The ground-state spin of Fe₆ as a sulfide-bridged prismane

Sites 1, 2, 6 are Fe³⁺ (s = 5/2); sites 3, 4, 5 are Fe²⁺ (s = 2). H = Σ J Sᵢ·Sⱼ over 12 bonds (model values, cm⁻¹):
J = 400 on 1–2, 1–6
J = 300 on 2–6
J = 150 on 3–4, 3–5, 4–5
J = 100 on 1–3, 1–5, 2–3, 2–4, 4–6, 5–6
Without diagonalizing, which total spin from 1/2 to 27/2 has the least energy E(S)? M is the total Sᶻ.

Bounds are rounded outwards (lower ones down, upper ones up). Differences and the percentage come from the printed bounds.

Lieb–Mattis fails on the loop 1–2–3–1, with its 3 antiferromagnetic bonds. A best collinear state turns 2, 3, 6 down and frustrates 1–5, 2–3, 2–6, 4–5, for an energy −11675 + 2×3475 = −4725 and |M| = 1/2. Others tie with it at |M| = 9/2.

S(A) sums the spins on the sites A, and a ⊗ b → c gives the sizes of two spins and of their sum. In a coupled state Sᵢ acts as gᵢS(A) (projection theorem), with g = 1 at first. Joining A to B adds the energy K times the product S(A)·S(B), where K = Σ J gᵢgⱼ over the bonds between them:
  Align S(1,4) to 9/2: g = 4/9 for s = 2 and 5/9 for s = 5/2.
  Align S(2,5) to 9/2: g = 4/9 for s = 2 and 5/9 for s = 5/2.
  Align S(3,6) to 9/2: g = 4/9 for s = 2 and 5/9 for s = 5/2.
  S(2,5) with S(3,6), 9/2 ⊗ 9/2 → 5: product (30 − 24.75 − 24.75)/2 = −9.75, K = 2×100×(4/9)×(5/9) + 300×(5/9)×(5/9) + 150×(4/9)×(4/9) = 13900/81, energy −45175/27; g scales by 1/2 and 1/2.
  S(1,4) with S(2,3,5,6), 9/2 ⊗ 5 → 1/2: product (0.75 − 24.75 − 30)/2 = −27, K = 2×400×(5/18)×(5/9) + 2×100×(2/9)×(5/9) + 2×100×(5/18)×(4/9) + 2×150×(2/9)×(4/9) = 16400/81, energy −16400/3.
So min E ≤ −45175/27 − 16400/3 < −7139.8, with S = 1/2. A matrix-product state certifies E(1/2) ≤ −7344.4. Any sector with a lower bound above that is out.

Split H − 775M into solvable pieces, whose minima add up to a lower bound. M′ is a piece's own M:
  50 S(1,2,3)² − 200M′ is least at spin 1: 50×2 − 200×1 = −100; likewise S(1,5,6)²
  125 S(1,2,6)² − 375M′ is least at spin 1/2: 125×0.75 − 375×(1/2) = −93.75
  25 S(2,4,6)² − 200M′ is least at spin 3: 25×12 − 200×3 = −300
  75 S(3,4,5)² − 575M′ is least at spin 3: 75×12 − 575×3 = −825
  50 S(1,4)·S(2,6) is least at 9/2 ⊗ 5 → 1/2: 50×(−27) = −1350
Bonds in several pieces get their full J: 250 + 100 + 50 = 400 on 1–2; 2×50 = 100 on 2–4; 250 + 50 = 300 on 2–6 (and bonds equivalent by symmetry). The pieces' fields total 375 + 2×200 = 775 on 1, 2, 6; 575 + 200 = 775 on 3, 4, 5. Subtract the squares' s(s+1) terms, 7568.75. The sum is −2×100 − 93.75 − 300 − 825 − 1350 − 7568.75 = −10337.5, so at M = S, E(S) ≥ −10337.5 + 775S. That reaches −7344.4 at S ≈ 3.86, and excludes S ≥ 9/2.

A moment bound minimizes ⟨H⟩ requiring only ⟨O†O⟩ ≥ 0 for spin polynomials O of a given degree (at degree 3, scalars and vectors on connected sites), and that S² acts as S(S+1) in the moments used. Optimality adds two facts about a sector's lowest state: ⟨[H, Sᵢ·Sⱼ×Sₖ]⟩ = 0, and ⟨[O, [H, O]]⟩ ≥ 0 for O = Σ c Sᵢ·Sⱼ. Certified bounds on E(S) (costs are for S = 1/2), with a dash where one wasn't run:
S | multiplets | degree 1 (9 moments, <0.1 s) ≥ | degree 2 (75, <0.1 s) ≥ | + optimality (75, 0.1 s) ≥ | + degree 3 (415, 2 s) ≥ | trial ≤
1/2 | 160 | −8456.7 | −7395.7 | −7390.9 | −7370.7 | −7344.4
3/2 | 293 | −8343.8 | −7253.5 | −7250.9 | −7207.5 | −7206.2
5/2 | 381 | −8071.7 | −6957.2 | – | – | –
7/2 | 416 | −7639.9 | −6498.9 | – | – | –
At S = 1/2 the degree 3 minimization didn't converge, so that bound holds but may be needlessly low.
The spins not listed are already excluded.

Degree 1 removes none; degree 2 removes S = 3/2, 5/2 and 7/2. E(1/2) is enclosed to 26.3 cm⁻¹ (0.36% of 7344.4). So the ground state has S = 1/2. The lowest level of another spin lies between −7207.5 + 7344.4 = 136.9 and −7206.2 + 7370.7 = 164.5 cm⁻¹ higher.

Uncertified, symmetrized ⟨Sᵢ·Sⱼ⟩ at S = 1/2 in the last relaxation (trial state in brackets), for one bond of each symmetry class: −5.07 (−5.08) on 1–2, −2.21 (−2.23) on 1–3, −2.24 (−2.24) on 2–3, −3.45 (−3.47) on 2–4, −1.73 (−1.70) on 2–6, −2.38 (−2.37) on 3–4, −3.16 (−3.16) on 3–5.